Local energies for the quantum Fredrickson–Andersen model on the complete graph of five sites

The bonds ⟨ij⟩ are 1–2, 1–3, 1–4, 1–5, 2–3, 2–4, 2–5, 3–4, 3–5, 4–5. Each site is 0 or 1 (excited, at energy δ), and at least one is excited. A site flips with amplitude −g times its number of excited neighbours. Enclose the lowest eigenvalue E₀ for
  (a) g = 2; δ = 1
  (b) g = 3; δ = 8

Bounds are rounded outwards (lower ones down, upper ones up). Percentages come from the rounded numbers as printed.

(a) No off-diagonal element is positive, so by Perron–Frobenius some ground state is nonnegative and has every symmetry. Up to the site permutations (1 2 3 4 5) and (1 2), the amplitudes (with their weights) are ψ₁ on 10000 (5), ψ₂ on 11000 (10), ψ₃ on 11100 (10), ψ₄ on 11110 (5), ψ₅ on 11111 (1). The weight w counts the configurations that share an amplitude. H is symmetric for the squared norm Σ wψ², and ⟨H⟩ = Σ wψ(Hψ)/Σ wψ². On the amplitudes, H acts as
  (Hψ)₁ = ψ₁ − 8ψ₂
  (Hψ)₂ = −4ψ₁ + 2ψ₂ − 12ψ₃
  (Hψ)₃ = −12ψ₂ + 3ψ₃ − 12ψ₄
  (Hψ)₄ = −24ψ₃ + 4ψ₄ − 8ψ₅
  (Hψ)₅ = −40ψ₄ + 5ψ₅
The row sums are −7, −14, −21, −28, −35, so E₀ ≥ −35 (Gershgorin).

For any positive ψ, the lowest level is a weighted average of the entry-by-entry ratios Hψ/ψ, as the overlap of ψ with that nonnegative ground state shows. So the least ratio is a lower bound (Barta), while ⟨H⟩ is an upper bound. ψ = (1, 1, 2, 3, 4) gives Hψ = (−7, −26, −42, −68, −100), with ratios of about −7, −26, −21, −22.67, −25. The least gives E₀ ≥ −26, and ⟨H⟩ = (−35 − 260 − 840 − 1020 − 400)/(5 + 10 + 40 + 45 + 16) = −2555/116 ≤ −22.0258.

ψ = (2, 4, 7, 11, 16) gives Hψ = (−30, −84, −159, −252, −360), with ratios of about −15, −21, −22.71, −22.91, −22.5. The least gives E₀ ≥ −252/11 ≥ −22.9091, and ⟨H⟩ = (−300 − 3360 − 11130 − 13860 − 5760)/(20 + 160 + 490 + 605 + 256) ≤ −22.4755.

ψ = (5, 13, 25, 40, 58) gives Hψ = (−99, −294, −561, −904, −1310), with ratios of about −19.8, −22.62, −22.44, −22.6, −22.59. The least gives E₀ ≥ −294/13 ≥ −22.6154, and ⟨H⟩ = (−2475 − 38220 − 140250 − 180800 − 75980)/(125 + 1690 + 6250 + 8000 + 3364) ≤ −22.5294.

Hence −22.6154 ≤ E₀ ≤ −22.5294, a gap of 0.37% of the trial energy's depth below the best unsymmetrized configuration (at 1). Numerically (uncertified) E₀ ≈ −22.5318, so the lower bound has 97% of the slack.

(b) Now
  (Hψ)₁ = 8ψ₁ − 12ψ₂
  (Hψ)₂ = −6ψ₁ + 16ψ₂ − 18ψ₃
  (Hψ)₃ = −18ψ₂ + 24ψ₃ − 18ψ₄
  (Hψ)₄ = −36ψ₃ + 32ψ₄ − 12ψ₅
  (Hψ)₅ = −60ψ₄ + 40ψ₅
The row sums are −4, −8, −12, −16, −20, so E₀ ≥ −20.

ψ = (2, 3, 4, 5, 6) gives Hψ = (−20, −36, −48, −56, −60), with ratios −10, −12, −12, −11.2, −10. The least gives E₀ ≥ −12, and ⟨H⟩ = (−200 − 1080 − 1920 − 1400 − 360)/(20 + 90 + 160 + 125 + 36) = −4960/431 ≤ −11.5081.

ψ = (21, 34, 45, 55, 64) gives Hψ = (−240, −392, −522, −628, −740), with ratios of about −11.43, −11.53, −11.6, −11.42, −11.56. The least gives E₀ ≥ −58/5 = −11.6, and ⟨H⟩ = (−25200 − 133280 − 234900 − 172700 − 47360)/(2205 + 11560 + 20250 + 15125 + 4096) ≤ −11.5230.

Hence −11.6 ≤ E₀ ≤ −11.5230, a gap of 0.39% of the trial energy's depth below the best unsymmetrized configuration (at 8). Numerically E₀ ≈ −11.5231, so the lower bound has over 99% of the slack.